When do the charges 1 and −3 bind the state (1,1,0)?

An electron in ℝ³ has H = −½Δ − 1/r_A + 3/r_B in atomic units, with A and B fixed R apart. In ξ = (r_A+r_B)/R and η = (r_B−r_A)/R, that state has axial angular momentum m = 0, one node in ξ and one node in η. We enclose the critical distance R* beyond which its energy E is negative.

Bounds are rounded outwards (lower ones down, upper ones up). Gaps and percentages come from the printed bounds, and the last table's shares are rounded down.

Far apart it is A's n = 3 parabolic state with n₁ = 1 and n₂ = 1, and E ≈ −1/18 + 3/R, whose first two terms cancel at R = 54. By scaling, a level once bound stays so as R grows. At zero energy, 2r_Ar_B·H splits into X = −∂(ξ²−1)∂ + 2Rξ and Y = −∂(1−η²)∂ − 4Rη. The state is bound exactly when X's second eigenvalue α and Y's second β have α + β < 0.
Put κ² = 4R and x = κ(ξ−1). Expand in Laguerre functions, f = e^(−x/2) Σ cₖLₖ(x). X is the diagonal κ(2k+1) + κ²/2 + ¼, plus D†D with D = x d/dx + ½. D†D is a sum of squares, Σ ¼[k·cₖ₋₁ − (k+1)cₖ₊₁]². On series Σ (2l+1)uₗPₗ(η) of Legendre polynomials, Y has the form Σ [(2l+1)(l²+l−4R)uₗ² + 4R(l+1)(uₗ−uₗ₊₁)²]. Dropping squares lowers every eigenvalue, setting coefficients to zero raises it, and the negative pivots of Gaussian elimination count a form's negative eigenvalues. Forms are shown rounded, but their pivots come from the exact ones.

Take κ = 14.2, so R = 50.41, and drop the squares that reach k ≥ 4 or l ≥ 12. X − 144 leaves a tail ≥ 84.8 and
−28.73c₀² − 0.33c₁² + 28.07c₂² + 56.47c₃² + 0.25c₁² + 0.25(c₀ − 2c₂)² + 0.25(2c₁ − 3c₃)²,
with the pivots −28.5 (c₀), 0.920 (c₁), 29.1 (c₂), 56.3 (c₃), so α ≥ 144. Y + 144 leaves a tail ≥ 98.3 and this matrix:
l | diagonal | to l+1 | pivot
0 | 144 | −201.6 | 144
1 | 438 | −403.3 | 156
2 | 750 | −604.9 | −295
3 | 1092 | −806.6 | 2333
4 | 1476 | −1008 | 1197
5 | 1914 | −1210 | 1065
6 | 2418 | −1411 | 1044
7 | 3000 | −1613 | 1091
8 | 3672 | −1815 | 1286
9 | 4446 | −2016 | 1886
10 | 5334 | −2218 | 3178
11 | 3928 | – | 2380
With one negative pivot, β ≥ −144, so R* ≥ 50.41.

Take κ = 14.7, so R = 54.0225, and zero the coefficients with k ≥ 4 or l ≥ 12. X − 155 leaves the form
−32.01c₀² − 2.605c₁² + 26.80c₂² + 56.20c₃² + 0.25c₁² + 0.25(c₀ − 2c₂)² + 0.25(2c₁ − 3c₃)² + 0.25(3c₂)² + 0.25(4c₃)²,
with the pivots −31.8 (c₀), −1.36 (c₁), 30.1 (c₂), 64.1 (c₃), so α < 155. Y + 155 leaves this matrix:
l | diagonal | to l+1 | pivot
0 | 155 | −216.1 | 155
1 | 471 | −432.2 | 170
2 | 805 | −648.3 | −295
3 | 1169 | −864.4 | 2592
4 | 1575 | −1080 | 1287
5 | 2035 | −1297 | 1128
6 | 2561 | −1513 | 1070
7 | 3165 | −1729 | 1027
8 | 3859 | −1945 | 950
9 | 4655 | −2161 | 676
10 | 5565 | −2377 | −1345
11 | 6601 | – | 10800
With 2 negative pivots, β < −155, so R* < 54.0225.

With R tuned, longer cuts close in on R*:
Laguerre terms | Legendre terms | R* ≥ | R* < | gap/R* | time
3 | 3 | 19.4 | none | – | 8 ms
3 | 6 | 40 | 128 | 168% | 10 ms
3 | 9 | 47.8 | 54.5 | 13% | 10 ms
3 | 12 | 51.3 | 52.5 | 2.3% | 10 ms
4 | 12 | 52.317 | 52.413 | 0.18% | 10 ms
4 | 15 | 52.3882 | 52.3908 | 0.0050% | 10 ms
6 | 15 | 52.39050 | 52.39069 | 0.00036% | 20 ms
6 | 18 | 52.3906429 | 52.3906513 | 1.6×10⁻⁵% | 20 ms
The estimate 54 was 3.1% too large.

Past 52.4, separation at E < 0 encloses the energy:
R | E | share of −1/18, at least | large-R series
58 | [−0.00585, −0.00502] | 9.0% | −0.00383
68 | [−0.0122, −0.0121] | 21% | −0.0114
84 | [−0.0202, −0.0201] | 36% | −0.0198
100 | [−0.0258, −0.0257] | 46% | −0.0256
160 | [−0.0369, −0.0368] | 66% | −0.0368
260 | [−0.0441, −0.0440] | 79% | −0.0440